Adsorption–desorption dynamics of a lattice gas with excluded distances

Each site of an infinite chain is empty (0) or holds a particle (1). There may be no pair of particles at distance 2. A configuration's weight has a factor 4 for each particle and 3 for each pair of particles at distance 1. A particle leaves at rate 1, and an empty site fills at the rate new weight/old weight. Bound the generator's gap Δ in equilibrium.

All bounds are rounded outwards (lower ones down, upper ones up). The percentage width comes from the printed bounds, as does the factor after “at least”, which is rounded down.

Minus the generator is H = Σhᵢ, where hᵢ flips site i (the dot), and is a projector times the sum g of its two rates:
context | 0 → 1 | 1 → 0 | g
00·00 | 4 | 1 | 5
00·10 01·00 | 12 | 1 | 13
Elsewhere its value is forced.
The moves connect all fillings of 3 or more sites, so only constants are invariant.

Path coupling gives Δ ≥ κ if a one-site difference between two copies always heals faster, by κ, than it spreads. It spreads to a neighbour at the difference of that neighbour's two flip rates. The worst contexts, one for each net rate:
context | healing rate | spreading rates at offsets −2,−1,1,2 | net
0000·1000 | 13 | 4, 0, 0, 12 | −3
0000·0011 | 5 | 4, 8, 0, 0 | −7
0001·0010 | 13 | 12, 0, 0, 12 | −11
0000·0001 | 5 | 4, 8, 8, 0 | −15
0000·0000 | 5 | 4, 8, 8, 4 | −19
So it fails.

On 2 free sites (in parentheses) between fixed ones, the nonzero blocks of H are
00(00,01,10,11)00: [[8,−4,−4,0], [−1,13,0,−12], [−1,0,13,−12], [0,−1,−1,2]], characteristic polynomial x(x − 13)(x² − 23x + 114), eigenvalues 0, (23 − √73)/2, 13, (23 + √73)/2
00(00,10)01 (and 1 more with this spectrum): [[4,−4], [−1,1]], eigenvalues 0, 5
00(00,01)10 (and 3 more with this spectrum): [[12,−12], [−1,1]], eigenvalues 0, 13

On 3 free sites, the nonzero blocks of H are
00(000,001,010,011,100,110)00: [[12,−4,−4,0,−4,0], [−1,13,0,−12,0,0], [−1,0,25,−12,0,−12], [0,−1,−1,2,0,0], [−1,0,0,0,13,−12], [0,0,−1,0,−1,2]], characteristic polynomial x(x − 1)(x − 14)(x³ − 52x² + 833x − 4142), eigenvalues 0, 1, 10.1, 14, 15.5, …
00(000,010,100,110)01 (and 1 more with this spectrum): [[8,−4,−4,0], [−1,13,0,−12], [−1,0,13,−12], [0,−1,−1,2]], characteristic polynomial x(x − 13)(x² − 23x + 114), eigenvalues 0, (23 − √73)/2, 13, (23 + √73)/2
00(000,001,100)10 (and 1 more with this spectrum): [[16,−12,−4], [−1,1,0], [−1,0,1]], eigenvalues 0, 1, 17
00(000,100)11 (and 2 more with this spectrum): [[4,−4], [−1,1]], eigenvalues 0, 5
01(000,100)01 (and 3 more with this spectrum): [[12,−12], [−1,1]], eigenvalues 0, 13
01(000,001,100)10: [[24,−12,−12], [−1,1,0], [−1,0,1]], eigenvalues 0, 1, 25

The transfer matrix on 00, 01, 10, 11 is [[1,4,0,0], [0,0,1,12], [1,0,0,0], [0,0,1,0]]. From x⁴ − x³ − 4x − 48 = 0 its top eigenvalue is 3.075, with left vector (1, 1.301, 2.075, 5.078) and right (1, 0.5187, 0.3252, 0.1058). Unrounded, these give P(000) = 0.113, P(001) = 0.234, P(010) = 0.0477, P(011) = 0.186, P(100) = 0.234, P(110) = 0.186, which add up to 1 before rounding.

Upper bounds. A test function Σₓe^(ikx)uₓ gives Δ ≤ f/S, its Dirichlet form over its variance, per site. Below, [w] is 1 where the string w occurs and 0 elsewhere. For u = [0] at k = π/2, f sums probability × rate × |change|² over one direction of each move that contributes: (1→0) 0.420 × 1 × 1. S is the Fourier sum of the covariances at all distances, and both come from unrounded values. The best few distinct bounds from each length of string, with k the best multiple of π/2 or π/3 for each u:
u | mean | covariance at distance 0, 1, … | k | S | f | Δ ≤
[0] | 0.580 | 0.244, 0.00982, −0.176 | π/2 | 1.44 | 0.420 | 0.292
[00] | 0.346 | 0.226, −0.00734, −0.0834 | π/2 | 0.9392 | 0.4675 | 0.498
[01] | 0.234 | 0.179, −0.0546, −0.0546 | π/2 | 0.748 | 0.420 | 0.562
[001] | 0.234 | 0.179, −0.0546, −0.0546 | π/2 | 0.748 | 0.420 | 0.562
[011] | 0.186 | 0.151, −0.0346, −0.0346 | π/2 | 0.5570 | 0.3722 | 0.669
[1001] | 0.158 | 0.133, −0.0249, −0.0249, −0.00317 | π/2 | 0.5200 | 0.3154 | 0.607
Optimizing u on 3, 4, 5, 7, 9 sites (2, 3, 6, 15, 40 parameters, 0.08 s) gives Δ ≤ 0.282, 0.278, 0.163, 0.161, 0.161 at k = 23π/48.

Lower bounds. Let εₘ be the least nonzero level of m consecutive terms with the worst fixed boundary. Terms more than 2 apart commute, so their products are ≥ 0, and ‖h‖ ≤ 13. Squaring the block and adding its translates, as Knabe did, then gives Δ ≥ (mεₘ − 2² × 13)/(m − 2), which no length below makes positive. More flexibly, a semidefinite program makes Σᵢⱼhᵢhⱼ/(m − |i − j|) − γΣhᵢ/m + Y⊗1 − 1⊗Y ≥ 0 on the block, where Y acts on the excited states of m − 1 terms, within each class of strings that they connect. Over all translates Y cancels and only distant products are missing, so H² ≥ γH and Δ ≥ γ.
m | largest matrix | εₘ ≥ | that boundary | unknowns in Y | γ | seconds
3 | 6 | 1 | 00…00 | 12 | fails (≈ −10) | 0.03
4 | 9 | 0.7656 | 00…00 | 43 | fails (≈ −9.7) | 0.04
5 | 15 | 0.6424 | 00…00 | 130 | fails (≈ −1.3) | 0.07
6 | 25 | 0.6174 | 00…00 | 371 | fails (≈ −1.2) | 0.1
7 | 40 | 0.5385 | 00…00 | 1020 | 0.108 | 0.8
8 | 64 | 0.4633 | 00…00 | 2754 | 0.135 | 5
9 | 104 | 0.4141 | 00…00 | 7344 | 0.141 | 67

What mattered at m = 7. Each version of that inequality is limited by a worst block state (uncertified), whose products at distance 0, 1, … add up to about the best γ, in units of its energy. With Y = 0 it has 21, ≈0, 29, <1, 29, ≈0, 21% of its energy on successive terms, whereas Y forces equal shares.
version | % of its energy in the leading contexts | products by distance | γ
Y = 0 | 00·10: 46.6, 01·00: 46.6, 00·00: 6.8 | 12.454, −0.175, −17.174, 0.145, 1.162, ≈0, ≈0 | none
no products beyond distance 2 | 00·10: 46, 01·00: 46, 00·00: 8 | 12.324, −0.037, −16.626 | none
full | 00·10: 42, 01·00: 42, 00·00: 16 | 11.661, −0.171, −13.203, 0.090, 1.727, 0.003, 0.002 | 0.108

So 0.141 ≤ Δ ≤ 0.161, a width of 12% of the upper bound. The level ε₉ exceeds Δ by a factor of at least 2.5.